Overlapping pair projectors on a graph of six sites and eight bonds

Each site has d states, and Pᵢⱼ projects two sites on the pair state (i,j) = Σₖ|kk⟩/√d. Enclose the lowest eigenvalue E₀ of
  (a) H = −2P₁₂ − 2P₂₃ − 2P₂₄ − 2P₂₅ − 2P₂₆ − P₃₆ − P₄₆ − P₅₆, with d = 3
  (b) H = −P₁₂ − P₂₃ − P₂₄ − P₂₅ − P₂₆ − P₃₆ − P₄₆ − P₅₆, with d = 4
  (c) H = −3P₁₂ − 2P₂₃ − 2P₂₄ − 2P₂₅ − 4P₂₆ − 2P₃₆ − 2P₄₆ − 2P₅₆, with d = 4

Bounds, including intermediate ones, are rounded outwards (lower ones down, upper ones up). Percentages come from the rounded numbers as printed.

(a) Giving each term its own lowest eigenvalue, E₀ ≥ −13. Two projectors that share a site obey PP′P = P/d², so their ranges overlap by 1/d. Divide each bond's coupling into weights w for its two ends. Around one site, Σ wP is then at most the top eigenvalue of the Gram matrix with diagonal w and other entries √(ww′)/d. That matrix is diagonal plus rank one, so a number λ, no less than any w, is at least that eigenvalue if Σ w/(dλ − (d − 1)w) ≤ 1. Split −H into the left sides of
  2P₁₂ + 2P₂₃ + 2P₂₄ + 2P₂₅ + (3/2)P₂₆ ≤ 4.46, as 2/9.38 + 2/9.38 + 2/9.38 + 2/9.38 + 1.5/10.38 ≤ 0.9974
  (1/2)P₂₆ + P₃₆ + P₄₆ + P₅₆ ≤ 1.8, as 0.5/4.4 + 1/3.4 + 1/3.4 + 1/3.4 ≤ 0.9960
So E₀ ≥ −6.26.

For an upper bound, take a + b + c with a = (1,2)(3,4)(5,6), b = (1,3)(2,4)(5,6), c = (1,3)(2,5)(4,6). Two such products, drawn together, form loops, and overlap by d^(loops − pairs). Pᵢⱼ multiplies that by 1 if i and j are an odd number of steps apart on a loop, by 1/d if an even number, and by 1/d² if on different loops. So
  ⟨a|H|a⟩ = −(3 + 10/9) = −37/9
  ⟨a|b⟩ = 1/3, ⟨a|H|b⟩ = −(1/3)(5 + 2/3 + 6/9) = −19/9
  ⟨a|c⟩ = 1/9, ⟨a|H|c⟩ = −(1/9)(8 + 5/3) = −29/27
  ⟨b|H|b⟩ = −(3 + 10/9) = −37/9
  ⟨b|c⟩ = 1/3, ⟨b|H|c⟩ = −(1/3)(6 + 2/3 + 5/9) = −65/27
  ⟨c|H|c⟩ = −(3 + 10/9) = −37/9
and ⟨H⟩ = [−37/9 + 2·(−19/9) + 2·(−29/27) − 37/9 + 2·(−65/27) − 37/9]/[1 + 2·(1/3) + 2·(1/9) + 1 + 2·(1/3) + 1] = −635/123 ≤ −5.1626.

Hence −6.26 ≤ E₀ ≤ −5.1626, a gap of 30% of the trial energy's depth below the spectrum's mean (at −13/9). Numerically (uncertified) E₀ ≈ −6.1840, so the upper bound has 93% of the slack.

(b) Term by term, E₀ ≥ −8. Split −H into the left sides of
  P₁₂ + P₂₃ + P₂₄ + P₂₅ + (1/2)P₂₆ ≤ 1.85, as 1/4.4 + 1/4.4 + 1/4.4 + 1/4.4 + 0.5/5.9 ≤ 0.9939
  (1/2)P₂₆ + P₃₆ + P₄₆ + P₅₆ ≤ 1.59, as 0.5/4.86 + 1/3.36 + 1/3.36 + 1/3.36 ≤ 0.9958
So E₀ ≥ −3.44.

For an upper bound, take a + b + c with a = (1,2)(3,4)(5,6), b = (1,2)(3,5)(4,6), c = (1,2)(3,6)(4,5). So
  ⟨a|H|a⟩ = −(2 + 6/16) = −19/8
  ⟨a|b⟩ = 1/4, ⟨a|H|b⟩ = −(1/4)(3 + 1/4 + 4/16) = −7/8
  ⟨a|c⟩ = 1/4, ⟨a|H|c⟩ = −(1/4)(3 + 1/4 + 4/16) = −7/8
  ⟨b|H|b⟩ = −(2 + 6/16) = −19/8
  ⟨b|c⟩ = 1/4, ⟨b|H|c⟩ = −(1/4)(3 + 1/4 + 4/16) = −7/8
  ⟨c|H|c⟩ = −(2 + 6/16) = −19/8
and ⟨H⟩ = [−19/8 + 2·(−7/8) + 2·(−7/8) − 19/8 + 2·(−7/8) − 19/8]/[1 + 2·(1/4) + 2·(1/4) + 1 + 2·(1/4) + 1] = −11/4 = −2.75.

Hence −3.44 ≤ E₀ ≤ −2.75, a gap of 31% of the trial energy's depth below the spectrum's mean (at −1/2). Numerically E₀ ≈ −3.3951, so the upper bound has 93% of the slack.

(c) Term by term, E₀ ≥ −19. Split −H into the left sides of
  3P₁₂ + 2P₂₃ + 2P₂₄ + 2P₂₅ + (5/2)P₂₆ ≤ 4.69, as 3/9.76 + 2/12.76 + 2/12.76 + 2/12.76 + 2.5/11.26 ≤ 0.9997
  (3/2)P₂₆ + 2P₃₆ + 2P₄₆ + 2P₅₆ ≤ 3.32, as 1.5/8.78 + 2/7.28 + 2/7.28 + 2/7.28 ≤ 0.9951
So E₀ ≥ −8.01.

For an upper bound, take a + b + c with a = (1,2)(3,4)(5,6), b = (1,5)(2,6)(3,4), c = (1,2)(3,5)(4,6). So
  ⟨a|H|a⟩ = −(5 + 14/16) = −47/8
  ⟨a|b⟩ = 1/4, ⟨a|H|b⟩ = −(1/4)(9 + 2/4 + 8/16) = −5/2
  ⟨a|c⟩ = 1/4, ⟨a|H|c⟩ = −(1/4)(7 + 2/4 + 10/16) = −65/32
  ⟨b|H|b⟩ = −(4 + 15/16) = −79/16
  ⟨b|c⟩ = 1/16, ⟨b|H|c⟩ = −(1/16)(13 + 6/4) = −29/32
  ⟨c|H|c⟩ = −(5 + 14/16) = −47/8
and ⟨H⟩ = [−47/8 + 2·(−5/2) + 2·(−65/32) − 79/16 + 2·(−29/32) − 47/8]/[1 + 2·(1/4) + 2·(1/4) + 1 + 2·(1/16) + 1] = −147/22 ≤ −6.6818.

Hence −8.01 ≤ E₀ ≤ −6.6818, a gap of 24% of the trial energy's depth below the spectrum's mean (at −19/16). Numerically E₀ ≈ −7.9159, so the upper bound has 93% of the slack.